Counting the levels of the Hellmann pseudopotential

In the continuum in three dimensions, H = −½∇² + V(r) in atomic units, with V(r) = −1/r + 20e^(−0.1r)/r. For E = −0.009 and −0.012, limit the number N(ℓ) of levels below E with angular momentum ℓ, and the total Σ(2ℓ + 1)N(ℓ).

Limits and their constants are rounded outwards to the digits shown (lower ones down, upper ones up), before being turned into whole counts. The tables' limits and the percentages come from the printed numbers.

In t = ln r, N(ℓ) counts the levels of −d²/dt² − q below −λ², where λ = ℓ + ½ and q = r²(E − V)/0.5. At E = −0.009, q = r(2 − 0.018r − 40e^(−0.1r)), which peaks at r ≈ 65 and vanishes at 33.6 and 111. As q ≤ 50.05 ≤ 7.5², only ℓ ≤ 6 can count (Hardy). Each nodal interval needs its own share of ∫q₊^p dt, where q₊ = max(q, 0) (Bargmann for p = 1, otherwise Glaser–Martin–Grosse–Thirring):
∫q₊ dt ≈ 40.184, times 1/2, gives N ≤ 20.10/λ
∫q₊² dt ≈ 1614.5, times 3/16, gives N ≤ 302.8/λ³
∫q₊⁴ dt ≈ 3092700, times 945/8192, gives N ≤ 356800/λ⁷
Solvable wells in t, with y ∝ r^b, give both limits. Morse's c + A(2y − y²) has ⌈(√A − √(λ² − c))/|b| − ½⌉ levels. Pöschl and Teller's c + Ay/(1 + y)² has ⌈(√(A + b²/4) − 2√(λ² − c))/b − ½⌉ levels. A negative count means none. Interval arithmetic proves:
(a) Aimed at ℓ = 0, y = r/65 allows q ≥ −219.96 + 270(2y − y²), so N ≥ ⌈15.931 − √(λ² + 219.96)⌉.
(b) Aimed at ℓ = 4, y = (r/64)⁴ allows q ≤ 1.04 + 208y/(1 + y)², so N ≤ ⌈3.141 − √(λ² − 1.04)/2⌉ for λ² > 1.04.
(c) Aimed at ℓ = 0, y = (r/63)⁶ allows q ≤ 0.21 + 376y/(1 + y)², so N ≤ ⌈2.771 − √(λ² − 0.21)/3⌉.
The table has the three integral limits that depend on λ, which are to be rounded down, and the lettered ones, which are to be rounded up. Then come the range that all the limits prove, and the true N from a validated node count.
ℓ | p=1 | p=2 | p=4 | (a) | (b) | (c) | proved | N
0 | 40.2 | 2430 | 45700000 | 1.09 | none | 2.71 | 2–3 | 2
1 | 13.4 | 89.8 | 20900 | 1.02 | 2.60 | 2.30 | 2–3 | 2
2 | 8.04 | 19.4 | 585 | 0.89 | 1.9998 | 1.96 | 1–2 | 2
3 | 5.75 | 7.07 | 55.5 | 0.69 | 1.47 | 1.62 | 1–2 | 2
4 | 4.47 | 3.33 | 9.55 | 0.43 | 0.95 | 1.28 | 1 | 1
5 | 3.66 | 1.82 | 2.35 | 0.11 | 0.44 | 0.95 | 1 | 1
6 | 3.10 | 1.11 | 0.73 | −0.27 | −0.06 | 0.61 | 0 | 0
The total, 52, is bracketed by 2 + 6 + 5 + 7 + 9 + 11 = 40 and 3 + 9 + 10 + 14 + 9 + 11 = 56. For ℓ ≤ 6, Bargmann alone allows 262, and all the integrals 192. Numerically, as λ rises from ½, N drops at λ ≈ 3.85 and 6.19. These have Σλ ≈ 10.04 and Σλ³ ≈ 294.2, which are 50% and 97% of their Lieb–Thirring limits, 20.10 and 302.8.

At E = −0.012, q = r(2 − 0.024r − 40e^(−0.1r)), which peaks at r ≈ 56 and vanishes at 35.5 and 82.9. As q ≤ 28.46 ≤ 5.5², only ℓ ≤ 4 can count. The integrals are about 16.065, 365.54 and 225440, so N ≤ 8.033/λ, 68.54/λ³ and 26010/λ⁷.
(a) Aimed at ℓ = 0, y = (r/56)² allows q ≥ −141.55 + 170(2y − y²), so N ≥ ⌈6.019 − √(λ² + 141.55)/2⌉.
(b) Aimed at ℓ = 3, y = (r/55)⁶ allows q ≤ 0.16 + 128y/(1 + y)², so N ≤ ⌈1.451 − √(λ² − 0.16)/3⌉.
(c) Aimed at ℓ = 0, y = (r/55)⁸ allows q ≤ 196y/(1 + y)², so N ≤ ⌈1.321 − λ/4⌉.
ℓ | p=1 | p=2 | p=4 | (a) | (b) | (c) | proved | N
0 | 16.1 | 549 | 3330000 | 0.06 | 1.36 | 1.20 | 1–2 | 1
1 | 5.36 | 20.4 | 1530 | 0.02 | 0.97 | 0.95 | 1 | 1
2 | 3.22 | 4.39 | 42.7 | −0.06 | 0.63 | 0.70 | 0–1 | 1
3 | 2.30 | 1.60 | 4.05 | −0.19 | 0.30 | 0.45 | 0–1 | 1
4 | 1.79 | 0.76 | 0.70 | −0.35 | −0.04 | 0.20 | 0 | 0
The total, 16, is bracketed by 1 + 3 = 4 and 2 + 3 + 5 + 7 = 17.